Lowest level of a polyomino of 18 squares with free, attractive and repulsive walls

· · · A · ·
B · C D · ·
E F G H I ·
J K L M N O
· · P Q R ·

In the union of these 18 unit squares, a particle has the energy ∫|∇ψ|² + ∮αψ², so that ∂ψ/∂n + αψ = 0 on the boundary. Here α = 3 along the top of F, the left of P and the top of A; α = −1 along the top of C, the right of R and the top of O; and α = 0 (free, or Neumann) on every other wall. Bound the lowest eigenvalue λ, in the continuum, and decide its sign. Where is the coarse lower bound's slack?

Bounds are rounded outwards (lower ones down, upper ones up). Gaps come from the printed numbers.

A constant ψ gives λ ≤ (3×3 − 1×3)/18 = 1/3. Along a straight run of squares, the energy per unit probability is at least the lowest level of an interval with the same length and end coefficients.

direction | runs | length | α at the ends | level ≥
along x | A, B | 1 | 0, 0 | 0
along x | CD | 2 | 0, 0 | 0
along x | EFGHI | 5 | 0, 0 | 0
along x | JKLMNO | 6 | 0, 0 | 0
along x | PQR | 3 | −1, 3 | −0.995
along y | ADHMQ | 5 | 0, 3 | 0.086
along y | BEJ, INR | 3 | 0, 0 | 0
along y | CGLP | 4 | −1, 0 | −1.002
along y | FK | 2 | 0, 3 | 0.455
along y | O | 1 | −1, 0 | −1.440

No square's two runs are cheaper than P's, so slicing gives λ ≥ −1.997.

From above, try a piecewise bilinear ψ with these corner values:

 ·  ·  ·  0  0  ·  ·
 0  0  3  2  1  ·  ·
 0  0  1  2  3  4  ·
 0  0  1  2  4  9 19
 0  0  1  2  5 10 10
 ·  ·  0  2  5 14  ·

Summed over A to R, ∫|∇ψ|² = (16 + 0 + 10 + 10 + 0 + 6 + 6 + 16 + 124 + 0 + 6 + 6 + 40 + 156 + 346 + 16 + 54 + 334)/6 = 191 and ∫ψ² = (28 + 0 + 148 + 148 + 0 + 12 + 84 + 280 + 958 + 0 + 12 + 84 + 400 + 1842 + 5332 + 64 + 468 + 2764)/36 = 1052/3. The integral of ψ² is 356 where α = −1 and 2/3 where α = 3. So λ ≤ −489/1052 ≤ −0.4648.

Hersch's method gives each shared edge its own number p, and adds p∫ψ² over that edge to the energy on one side and −p∫ψ² on the other, which changes nothing in total. Each square then separates into intervals with these Robin coefficients at their ends (α at walls), and λ is at least the lowest square's level. The table gives each interval's two coefficients and its ground state, with rounded constants and coordinates measured within the square, and adds up the exact levels, each rounded down.

square | x ends: ground state | y ends: ground state | level ≥
A | (0, 0): 1 | (−1.04, 3): sinh(0.845(1−y) + 0.29) | −0.715
B | (0, 0): 1 | (−0.58, 0): cosh(0.843(1−y)) | −0.712
C | (0, 0.58): cos(0.695x) | (0.47, −1): cosh(1.09y + 0.46) | 0.483 − 1.197 = −0.714
D | (−0.58, 0): cosh(0.843(1−x)) | (−0.51, 1.04): sinh(0.0184(1−y) + 0.018) | −0.712 − 0.001 = −0.713
E | (0, −0.58): cosh(0.843x) | (−0.37, 0.58): sinh(0.0656(1−y) + 0.11) | −0.712 − 0.005 = −0.717
F | (0.58, −1.36): cosh(1.43x + 0.43) | (−0.06, 3): sin(1.15(1−y) + 0.37) | −2.039 + 1.327 = −0.712
G | (1.36, −0.53): sin(0.292x + 0.21) | (−0.27, −0.47): cosh(0.895y − 0.31) | 0.085 − 0.801 = −0.716
H | (0.53, −0.77): cosh(0.838x + 0.75) | (−0.34, 0.51): sinh(0.0567(1−y) + 0.11) | −0.702 − 0.004 = −0.706
I | (0.77, 0): cos(0.779(1−x)) | (−0.94, 0): cosh(1.15(1−y)) | 0.607 − 1.322 = −0.715
J | (0, −0.78): cosh(1.02x) | (0, 0.37): cos(0.573y) | −1.032 + 0.328 = −0.704
K | (0.78, −0.86): cosh(0.878x + 1.4) | (0, 0.06): cos(0.243y) | −0.771 + 0.058 = −0.713
L | (0.86, −0.95): cosh(0.966x + 1.4) | (−0.02, 0.27): cos(0.475y + 0.042) | −0.934 + 0.225 = −0.709
M | (0.95, −0.85): sinh(0.828x + 1.3) | (−0.27, 0.34): sinh(0.146(1−y) + 0.46) | −0.686 − 0.022 = −0.708
N | (0.85, −0.97): cosh(0.991x + 1.3) | (−0.32, 0.94): sin(0.514(1−y) + 0.50) | −0.982 + 0.263 = −0.719
O | (0.97, 0): cos(0.851(1−x)) | (0, −1): cosh(1.20y) | 0.723 − 1.440 = −0.717
P | (3, −1.04): sinh(0.845x + 0.29) | (0, 0.02): cos(0.141y) | −0.715 + 0.019 = −0.696
Q | (1.04, −0.99): sinh(0.982x + 1.8) | (0, 0.27): cos(0.497y) | −0.965 + 0.247 = −0.718
R | (0.99, −1): cosh(1.00x + 2.6) | (0, 0.32): cos(0.537y) | −1.004 + 0.288 = −0.716

Hence λ ≥ −0.719, set by N. Subdividing tightens this. Each row below uses the optimal p on its grid for the lower bound, and Rayleigh–Ritz with piecewise biquadratic functions for the upper one. The best trial state's kinetic energy is 0.803. Graded parts grow as 1:3:5:… from both ends.

parts per side | numbers p | functions | lower | upper | gap/kinetic energy | time
1 | 24 | 97 | −0.716 | −0.613 | 13% | 9 ms
2 equal | 120 | 337 | −0.669 | −0.627 | 5.2% | 20 ms
4 graded | 528 | 1249 | −0.646 | −0.634 | 1.5% | 60 ms
8 graded | 2208 | 4801 | −0.6385 | −0.6354 | 0.39% | 0.2 s
16 graded | 9024 | 18817 | −0.63639 | −0.63560 | 0.098% | 1.3 s

The attraction pulls λ below zero, which the bilinear trial state is the first to prove.

With undivided squares, the best p makes all 18 levels equal, and their Lagrange multipliers act as probabilities. On the best trial state the 18 inequalities have a total slack of −0.63560 − (−0.716) ≈ 0.080. The shares, uncertified, are:

square | multiplier | trial probability | slack
O | 51.6% | 52.1% | 46.0%
R | 23.8% | 21.3% | 3.7%
N | 12.7% | 12.7% | 31.2%
I | 3.2% | 4.8% | 14.5%
Q | 3.2% | 3.3% | 0.2%
M | 2.1% | 2.3% | 0.1%
H | 1.0% | 1.2% | 0.3%
C | 0.8% | 0.6% | 1.3%
D | 0.4% | 0.4% | 1.8%
the other nine together | 1.2% | 1.3% | 0.9%